Sobolev-type inequalities for a Coulomb-plus-cubic potential in two dimensions

(a) A particle in two dimensions has H = −∇² + V with V = 2r³ − 4/r (ħ²/2m = 1). E₀ is its lowest energy with angular momentum ℓ = 1. Bound E₀ from below by integrals over the classically allowed region.
(b) As in (a), with ℓ = 2.
(c) As in (a), with ℓ = 3.

Bounds are rounded outwards (lower ones down, upper ones up), and integrals are rounded up. Gaps and percentages come from the rounded numbers as printed.

(a) Writing ψ = re^(iθ)f(r) makes f a radial function in 4 dimensions, with ∇²f = f″ + 3f′/r and weight r³.

On the line, a well −v binds with energy at most κ², where κ^(2p − 1) = Cₚ∫vᵖ, C₁ = 1/2, C₂ = 3/16 and C₃ = 5/36 (Keller's sharp form of Sobolev's inequality). In the variable ln r, H ≥ μ says that the well r²(μ − V) binds with κ ≤ 1. V increases, so for μ = V(R) it is enough that Cₚ∫r^(2p − 1)(μ − V)ᵖ dr over (0, R) is at most 1.

With r = Rs, μ − V = a(1 − s³) + b(1/s − 1), where a = 2R³ and b = 4/R. Let Iₚ = ∫r^(2p − 1)(μ − V)ᵖ over (0, R).

I₁ = R²(3a/10 + b/2) = 3R⁵/5 + 2R. At R = 0.85, with each term rounded up, that is at most 0.267 + 1.7 = 1.967, within the allowed 2, so E₀ ≥ 2·0.85³ − 4/0.85 > −3.48.

I₂ = R⁴(9a²/140 + 5ab/42 + b²/12) = 9R¹⁰/35 + 20R⁶/21 + 4R²/3. At R = 1.15, with each term rounded up, that is at most 1.041 + 2.203 + 1.764 = 5.008, within the allowed 16/3, so E₀ ≥ 2·1.15³ − 4/1.15 > −0.44.

I₃ = R⁶(a³/60 + 13a²b/330 + 4ab²/105 + b³/60) = 2R¹⁵/15 + 104R¹¹/165 + 128R⁷/105 + 16R³/15. At R = 1.12, with each term rounded up, that is at most 0.73 + 2.193 + 2.695 + 1.499 = 7.117, within the allowed 36/5, so E₀ ≥ 2·1.12³ − 4/1.12 > −0.77.

Upper bound. The mean energy of any trial state is at least E₀. The state f = e^(−a²r²/2) has ⟨rⁿ⁺²⟩/⟨rⁿ⟩ = (n + 4)/(2a²) and ⟨r⟩ = 3√π/(4a), and kinetic energy 2a². So ⟨H⟩ = 2a² + 15√π/(4a³) − 2√π·a, which has a minimum near a = 1.62, and a = 5/3 gives E₀ ≤ 50/9 + 81√π/100 − 10√π/3 = 50/9 − 757√π/300 < 1.09.

So −0.44 ≤ E₀ ≤ 1.09, a gap of 28% of the kinetic energy (5.41). Numerically (uncertified) E₀ ≈ 0.958. On the same scale the lower bounds −3.48, −0.44 and −0.77 miss it by 82%, 26% and 32%, and the upper by 2.4%.

(b) Writing ψ = r²e^(2iθ)f(r) makes f a radial function in 6 dimensions, with ∇²f = f″ + 5f′/r and weight r⁵.

In the variable ln r, H ≥ μ says that the well r²(μ − V) binds with κ ≤ 2. V increases, so for μ = V(R) it is enough that Cₚ∫r^(2p − 1)(μ − V)ᵖ dr over (0, R) is at most 2^(2p − 1).

With r = Rs, μ − V = a(1 − s³) + b(1/s − 1), where a = 2R³ and b = 4/R.

I₁ = R²(3a/10 + b/2) = 3R⁵/5 + 2R. At R = 1.2, with each term rounded up, that is at most 1.493 + 2.4 = 3.893, within the allowed 4, so E₀ ≥ 2·1.2³ − 4/1.2 = 46/375 > 0.122.

I₂ = R⁴(9a²/140 + 5ab/42 + b²/12) = 9R¹⁰/35 + 20R⁶/21 + 4R²/3. At R = 1.57, with each term rounded up, that is at most 23.4 + 14.27 + 3.29 = 40.96, within the allowed 128/3, so E₀ ≥ 2·1.57³ − 4/1.57 > 5.192.

I₃ = R⁶(a³/60 + 13a²b/330 + 4ab²/105 + b³/60) = 2R¹⁵/15 + 104R¹¹/165 + 128R⁷/105 + 16R³/15. At R = 1.56, with each term rounded up, that is at most 105.2 + 84 + 27.5 + 4.1 = 220.8, within the allowed 1152/5, so E₀ ≥ 2·1.56³ − 4/1.56 > 5.028.

Upper bound. The state f = e^(−a²r²/2) has ⟨rⁿ⁺²⟩/⟨rⁿ⟩ = (n + 6)/(2a²) and ⟨r⟩ = 15√π/(16a), and kinetic energy 3a². So ⟨H⟩ = 3a² + 105√π/(16a³) − 3√π·a/2, which has a minimum near a = 1.52, and a = 3/2 gives E₀ ≤ 27/4 + 35√π/18 − 9√π/4 = 27/4 − 11√π/36 < 6.209.

So 5.192 ≤ E₀ ≤ 6.209, a gap of 15% of the kinetic energy (6.98). Numerically (uncertified) E₀ ≈ 6.1923. On the same scale the lower bounds 0.122, 5.192 and 5.028 miss it by 87%, 14% and 17%, and the upper by 0.24%.

(c) Writing ψ = r³e^(3iθ)f(r) makes f a radial function in 8 dimensions, with ∇²f = f″ + 7f′/r and weight r⁷.

In the variable ln r, H ≥ μ says that the well r²(μ − V) binds with κ ≤ 3. V increases, so for μ = V(R) it is enough that Cₚ∫r^(2p − 1)(μ − V)ᵖ dr over (0, R) is at most 3^(2p − 1).

With r = Rs, μ − V = a(1 − s³) + b(1/s − 1), where a = 2R³ and b = 4/R.

I₁ = R²(3a/10 + b/2) = 3R⁵/5 + 2R. At R = 1.35, with each term rounded up, that is at most 2.691 + 2.7 = 5.391, within the allowed 6, so E₀ ≥ 2·1.35³ − 4/1.35 > 1.957.

I₂ = R⁴(9a²/140 + 5ab/42 + b²/12) = 9R¹⁰/35 + 20R⁶/21 + 4R²/3. At R = 1.82, with each term rounded up, that is at most 102.6 + 34.7 + 4.5 = 141.8, within the allowed 144, so E₀ ≥ 2·1.82³ − 4/1.82 > 9.859.

I₃ = R⁶(a³/60 + 13a²b/330 + 4ab²/105 + b³/60) = 2R¹⁵/15 + 104R¹¹/165 + 128R⁷/105 + 16R³/15. At R = 1.83, with each term rounded up, that is at most 1153 + 486 + 84 + 7 = 1730, within the allowed 8748/5, so E₀ ≥ 2·1.83³ − 4/1.83 > 10.071.

Upper bound. The state f = e^(−a²r²/2) has ⟨rⁿ⁺²⟩/⟨rⁿ⟩ = (n + 8)/(2a²) and ⟨r⟩ = 35√π/(32a), and kinetic energy 4a². So ⟨H⟩ = 4a² + 315√π/(32a³) − 5√π·a/4, which has a minimum near a = 1.52, and a = 3/2 gives E₀ ≤ 9 + 35√π/12 − 15√π/8 = 9 + 25√π/24 < 10.847.

So 10.071 ≤ E₀ ≤ 10.847, a gap of 8.4% of the kinetic energy (9.19). Numerically (uncertified) E₀ ≈ 10.8381. On the same scale the lower bounds 1.957, 9.859 and 10.071 miss it by 97%, 11% and 8.3%, and the upper by 0.097%.